Temple's bound with a proved gap for a 12-site piece of the triangular lattice in the Hubbard model

The sites, with one orbital each, lie on a triangular grid:

 1   2
   3   4   5
 6   7   8   9  10
          11  12

The 21 nearest-neighbour bonds are 1–2–3–4–5, 6–7–8–9–10, 11–12, 1–3, 2–4, 3–6, 3–7, 4–7, 4–8, 5–8, 5–9, 8–11, 9–11, 9–12 and 10–12. The Hamiltonian is H = −t Σ hᵢⱼ + U Σ nᵢ↑nᵢ↓, where hᵢⱼ = Σσ (c†ᵢσ cⱼσ + h.c.) hops along a bond. Here t = 1 and U = 3, so energies are in units of t.

With six electrons and total spin 0, this finite lattice model has 15,730 multiplets, with energies E₀ ≤ E₁ ≤ …. We bound E₀ from both sides, using only products of the Hamiltonian with vectors.

Bounds are rounded outwards: lower ones (including Temple's ρ) down, and upper ones (the mean energies) up. Differences and percentages come from the printed numbers.

Temple's inequality says that a state with mean energy m and variance σ² gives E₀ ≥ m − σ²/(ρ − m), provided that m < ρ ≤ E₁. It follows from ⟨(H − E₀)(H − ρ)⟩ ≥ 0. A Ritz value for E₁ is an upper bound, so it can't serve as ρ. But the repulsion is positive, so no level Eⱼ falls as U grows, and at U = 0 all are known. The one-electron levels are −3.8931, −2.9102, −1.4254, −0.9690, −0.1913, 0.2778, 0.7187, 1.1320, 1.4797, 1.6057, 2.0265 and 2.1488. Listing their occupations from the lowest up, the free singlets begin:

level | occupations | energy
E₀ | 222 | −16.4574
E₁ | 2211 | −16.0010
E₂ | 2202 | −15.5446
E₃ | 22101 | −15.2233
E₄ | 22011 | −14.7669
E₅ | 221001 | −14.7542
E₆ | 2121 | −14.5162
E₇ | 2210001 | −14.3133

The free E₁ gives ρ = −16.002, but at U = 3 the best trial state has m = −14.6355846, which is above it. So start from E₇ ≥ −14.314 and raise U in steps, with the start and the steps planned from the numerical low spectrum up to the final U. Eⱼ ≥ x means that at most j levels lie below x, so finding i of them in a window under x leaves at most j − i below the window, there and at all larger U. Residuals verify each value to 10⁻⁴ (0.8 s in all, without the planning).

U | known | eigenvalues found below that | conclusion
0.25 | E₇ ≥ −14.314 | −14.3262 | E₆ ≥ −14.327
0.5 | E₆ ≥ −14.327 | −14.3521, −14.4382 | E₄ ≥ −14.439
1.05 | E₄ ≥ −14.439 | −14.449904 | E₃ ≥ −14.451
1.5 | E₃ ≥ −14.451 | −14.4689 | E₂ ≥ −14.469
2.5 | E₂ ≥ −14.469 | −14.4795 | E₁ ≥ −14.480

So ρ = −14.480 is valid at U = 3, whereas such a chain from E₄ or E₆ is estimated to end near −14.83 or −14.67. The trial states are Lanczos vectors grown from the free ground singlet, which has Σ⟨nᵢ↑nᵢ↓⟩ = 0.0613 + 0.0583 + 0.1193 + 0.0713 + 0.0493 + 0.0063 + 0.0429 + 0.1182 + 0.0991 + 0.0506 + 0.0322 + 0.1069 = 0.8157, and so m ≈ −16.4574 + 3×0.8157. The tridiagonal matrix begins with −14.01, −5.36, −1.40, −0.54, 2.07 on its diagonal and 2.21, 3.54, 6.40, 7.06 beside it. Lehmann's bound is Temple's for the vector of the same Krylov space that makes it highest. Widths are shares of the 0.626 that m gains in all.

Lanczos steps | m ≥ E₀ | σ² | ρ − m | Temple | width | Lehmann | width
0 | −14.010 | 4.86 | −0.470 | no bound | – | no bound | –
1 | −14.540 | 0.685 | 0.060 | −26.0 | 1831% | −25.3 | 1719%
2 | −14.5974 | 0.195 | 0.1174 | −16.26 | 266% | −15.90 | 208%
3 | −14.6156 | 0.0845 | 0.1356 | −15.24 | 100% | −15.02 | 65%
4 | −14.622 | 0.0472 | 0.142 | −14.96 | 54% | −14.80 | 28%
6 | −14.630 | 0.0186 | 0.150 | −14.76 | 21% | −14.682 | 8.3%
8 | −14.6339 | 0.00719 | 0.1539 | −14.681 | 7.5% | −14.652 | 2.9%
10 | −14.6351 | 0.00197 | 0.1551 | −14.648 | 2.1% | −14.6407 | 0.89%
12 | −14.635398 | 0.000451 | 0.155398 | −14.6384 | 0.48% | −14.6369 | 0.24%
15 | −14.63549 | 0.000197 | 0.15549 | −14.6368 | 0.21% | −14.63582 | 0.053%
20 | −14.635577 | 0.000034 | 0.155577 | −14.63580 | 0.036% | −14.635639 | 0.0099%
25 | −14.6355846 | 0.00000074 | 0.1555846 | −14.635590 | 0.00086% | −14.635588 | 0.00054%

Taking E₀ ≈ −14.6355846, after four steps the upper bound is off by 0.014 and Temple's by 0.32. The inequality allows the admixed states to sit at ρ, 0.156 above E₀, while their typical excitation energy σ²/(m − E₀) is 0.0472/0.014 ≈ 3.4. The numerical E₁ ≈ −14.259 in place of ρ would narrow Temple's last bracket by a factor of 2.42. Temple's last bound is −14.635590, and Lehmann's best gives −14.635588 ≤ E₀ ≤ −14.6355846. This singlet is nondegenerate, with the next at least 0.1555846 higher.